Building the Kantorovich potential of three electrons on 12 sites of a face-centred cubic lattice

A finite lattice model has three electrons, at most one per site. With coordinates in units of 1/√2, the sites are A (0,0,0), B (1,1,0), C (1,3,0), D (1,0,1), E (0,1,1), F (2,1,1), G (0,0,2), H (2,0,2), J (1,1,2), K (3,1,2), L (2,2,2), M (0,1,3). The Coulomb pair energy 36/r is rounded to w = 36, 25, 21, 18, 16, 15, 14 at squared distances r² = 1, 2, 3, 4, 5, 6, 7. The mean occupations are ρ = A 0.95, B 0.2, C 0.95, D 0.15, E 0.2, F 0.1, G 0.1, H 0.05, J 0.1, K 0.05, L 0.1, M 0.05. A plan is a mixture of configurations (lists of occupied sites) with these means, and V is the least mean repulsion of any plan. No quantum state with these occupations has less.

The pair energies are
   B  C  D  E  F  G  H  J  K  L  M
A 36 16 36 36 21 25 18 21 14 15 16
B    25 36 36 36 21 21 25 18 21 16
C       16 21 21 14 14 18 15 21 14
D          36 36 36 36 36 21 21 21
E             25 36 21 36 16 21 25
F                21 36 36 36 36 18
G                   25 36 16 18 36
H                      36 36 25 21
J                         25 36 36
K                            36 16
L                               21

Given any potential u on the sites, call a configuration's repulsion minus its sum of u its net energy. If c is the lowest of the 220 net energies, averaging gives V ≥ c + Σ u_i ρ_i. Start from the Hartree potential Σ_{j≠i} w_ij ρ_j, rounded: u = A 46, B 84, C 36, D 81, E 82, F 71, G 65, H 59, J 70, K 51, L 59, M 53. The lowest is BGL, with c = 60 − 84 − 65 − 59 = −148, so V ≥ −148 + 157.9 = 9.9.

If every lowest configuration has at most k electrons in a set S, but ρ(S) > k, raising u on S by δ gains δ(ρ(S) − k), until a fuller configuration ties. Each step scans many sets for an S with a large gain. It lists the configurations that are lowest, then one that ties with them soonest and its present net energy.
1. S = AC has ρ = 1.9 but gets none from BGL. CDE has 1 there, at 73 − 36 − 81 − 82 = −126, so δ = 22. Now u = (68, 84, 58, 81, 82, 71, 65, 59, 70, 51, 59, 53), c = −148, V ≥ 51.7.
2. S = ACKLM has ρ = 2.1 but gets 1 from BGL, CDE. ACJ has 2 there, at 55 − 68 − 58 − 70 = −141, so δ = 7. Now u = (75, 84, 65, 81, 82, 71, 65, 59, 70, 58, 66, 60), c = −155, V ≥ 59.4.
3. S = ABCE has ρ = 2.3 but gets at most 2 from ACJ, BGL, CDE, CDM. ACE has 3 there, at 73 − 75 − 65 − 82 = −149, so δ = 6. Now u = (81, 90, 71, 81, 88, 71, 65, 59, 70, 58, 66, 60), c = −167, V ≥ 61.2.
4. S = ABDFH has ρ = 1.45 but gets 1 from ACE, ACJ, BCE, CDE. ABC has 2 there, at 77 − 81 − 90 − 71 = −165, so δ = 2. Now u = (83, 92, 71, 83, 88, 73, 65, 61, 70, 58, 66, 60), c = −169, V ≥ 62.1.
5. S = AGHK has ρ = 1.15 but gets at most 1 from ABC, ABL, ACD, ACE, ACF, ACJ, BCD, BCE, CDE. ACH has 2 there, at 48 − 83 − 71 − 61 = −167, so δ = 2. Now u = (85, 92, 71, 83, 88, 73, 67, 63, 70, 60, 66, 60), c = −171, V ≥ 62.4.
6. S = CGLM has ρ = 1.2 but gets 1 from ABC, ABL, ACD, ACE, ACF, ACH, ACJ, ACK. ACL has 2 there, at 52 − 85 − 71 − 66 = −170, so δ = 1. Now u = (85, 92, 72, 83, 88, 73, 68, 63, 70, 60, 67, 61), c = −172, V ≥ 62.6.
7. S = AG has ρ = 1.05 but gets 1 from ABC, ABL, ACD, ACE, ACF, ACH, ACJ, ACK, ACL, ACM, BCG. ACG has 2 there, at 55 − 85 − 72 − 68 = −170, so δ = 2. Now u = (87, 92, 72, 83, 88, 73, 70, 63, 70, 60, 67, 61), c = −174, V ≥ 62.7.

The lowest configurations can now be mixed into ρ, and such a plan attains the bound:
probability | configuration | repulsion | sum of u
0.2 | ACE | 16 + 36 + 21 = 73 | 247
0.15 | ACD | 16 + 36 + 16 = 68 | 242
0.1 | ABC | 36 + 16 + 25 = 77 | 251
0.1 | ACF | 16 + 21 + 21 = 58 | 232
0.1 | ACJ | 16 + 21 + 18 = 55 | 229
0.05 | ABL | 36 + 15 + 21 = 72 | 246
0.05 | ACG | 16 + 25 + 14 = 55 | 229
0.05 | ACH | 16 + 18 + 14 = 48 | 222
0.05 | ACK | 16 + 14 + 15 = 45 | 219
0.05 | ACL | 16 + 15 + 21 = 52 | 226
0.05 | ACM | 16 + 16 + 14 = 46 | 220
0.05 | BCG | 25 + 21 + 14 = 60 | 234
Hence V = 0.2·73 + 0.15·68 + 0.1·77 + 0.1·58 + 0.1·55 + 0.05·72 + 0.05·55 + 0.05·48 + 0.05·45 + 0.05·52 + 0.05·46 + 0.05·60 = 62.7, which is 16.17 below the mean field, Σ_{i<j} w_ij ρ_i ρ_j ≈ 78.87. Relative to that 16.17, the gap was 327% initially, 20% after step 2, 3.7% after step 4 and 0.62% after step 6.

A state with this density exceeds V by its mean net energy above c. The next configurations are ABM (2 above), ABK (3 above), AEL (4 above), BCD (4 above), BCE (4 above) and BCM (4 above), which ties with two others. So any state with this density, quantum or classical, whose repulsion is at most 62.9 has at least 90% of its probability on the twelve lowest ones.